Two bosons and an impurity in a one-dimensional trap

Two identical bosons A of mass 4 and an atom B of mass 1 move on a continuous line, each in a harmonic trap with ħ = ω = 1. Pairs repel by gδ(x − x′), with g(AA) = 1 and g(AB) = 5. E is the second level of odd parity of the internal motion, without the centre of mass's ½.

Bounds are rounded outwards (lower ones down, upper ones up). Gaps come from the printed numbers.

In mass-scaled coordinates this is a plane oscillator, where a pair of reduced mass μ makes a δ line of strength γ = g√μ: 1√2 = 1.4142 for AA and 5√(4/5) = 4.4721 for AB. Each ordering fills a wedge of angle φ, with cos²φ = 2 × (4/5)/4² = 1/10 (71.565°) for AAB and cos²φ = (4/5) × (4/5)/1² = 16/25 (36.870°) for ABA. Free levels are 2, 4, 4, 6, 6, 6, 8, 8, …, and hard cores on all three pairs give 3 + 180°/71.565° in AAB, so 4 ≤ E ≤ 5.516.

In the free states with (3, 0) and (1, 2) quanta along and across AA, √π V = 1.4142 × [[1, 0], [0, 1/2]] + 2 × 4.4721 × [[49/400, −0.1169], [−0.1169, 31/80]] ≈ [[2.510, −1.046], [−1.046, 4.173]], with eigenvalues 2.005 and 4.678, so first order estimates 4 + 2.005/√π = 5.131.

Weinstein weakens each line by letting it act on only n Hermite modes. With G their free resolvent, each negative eigenvalue of 1/γ + G(ε) is a level lifted above ε. Take ε = 4.13 and the mode x exp(−x²/2), which leaves 2.63 for the motion across. On one line G = Γ(−1.065)/2Γ(−0.565) = −2.0879. Between lines whose directions differ by θ, √π G = Σⱼ C(2j, j) 4⁻ʲ cos²ʲ⁻¹θ (cos²θ − 2j sin²θ)/(2j + 2 − ε):
AA and AB, θ = 71.565°: √(1/10) × [−1/2.13 + (17/20)/0.13 − (21/160)/1.87 − (53/3200)/3.87 − 0.00194/5.87 + …], so the whole series gives G = 1.0694
AB and the other AB, θ = 180° − 36.870°: −√(16/25) × [−1/2.13 + (1/25)/0.13 − (24/125)/1.87 − (608/3125)/3.87 − 0.161/5.87 + …], so G = 0.1716.
On AA and the normalized sum of the AB modes (whose coupling to AA gains √2), 1/γ + G = [[0.7071 − 2.0879, 1.5124], [1.5124, 0.2236 − 2.0879 + 0.1716]], with eigenvalues −3.06 and −0.016. Of three free levels under 4.13, one can stay, so E ≥ 4.13. At 4.18, [[−0.768, 1.056], [1.056, −1.044]] lifts one of three, too few.

Rayleigh–Ritz with polynomials in each wedge's polar coordinates gives upper bounds. Gaps are relative to the shift from 4, about 0.654.
n | trial functions | lower | upper | gap | time
1 | hard cores | 4.13 | 5.52 | 213% | 70 ms
2 | 12 | 4.64 | 5.35 | 109% | 80 ms
4 | 40 | 4.65325 | 4.65371 | 0.070% | 90 ms
8 | 84 | 4.653577 | 4.653635 | 0.0089% | 0.14 s
16 | 180 | 4.653623 | 4.653634 | 0.0017% | 0.27 s
32 | 288 | 4.6536316 | 4.6536336 | 0.00031% | 0.71 s
So 4.6536316 ≤ E ≤ 4.6536336. Eight modes give 4.151 without AA (whose trial ⟨V⟩ is 0.316) and 4.338 without AB (whose trial ⟨V⟩ is 0.075).

The same methods enclose the other low levels of this symmetry.
level | free | bounds (lower at n = 8) | all cores hard
lowest | 2 | [2.734874, 2.734894] | 1 + 180°/71.565° ≈ 3.515 in AAB
third | 4 | [5.062017, 5.062021] | 1 + 360°/71.565° ≈ 6.030 in AAB
fourth | 6 | [6.59833, 6.59846] | 5 + 180°/71.565° ≈ 7.515 in AAB
fifth | 6 | [7.013962, 7.013978] | 3 + 360°/71.565° ≈ 8.030 in AAB
sixth | 6 | [7.409290, 7.409298] | 1 + 540°/71.565° ≈ 8.546 in AAB

Scaling all couplings:
g(AA), g(AB) | lower at n = 16 | upper
0.1, 0.5 | 4.1048352 | 4.1048353
0.5, 2.5 | 4.4105988 | 4.4106020
2, 10 | 4.933113 | 4.933136
10, 50 | 5.369451 | 5.369501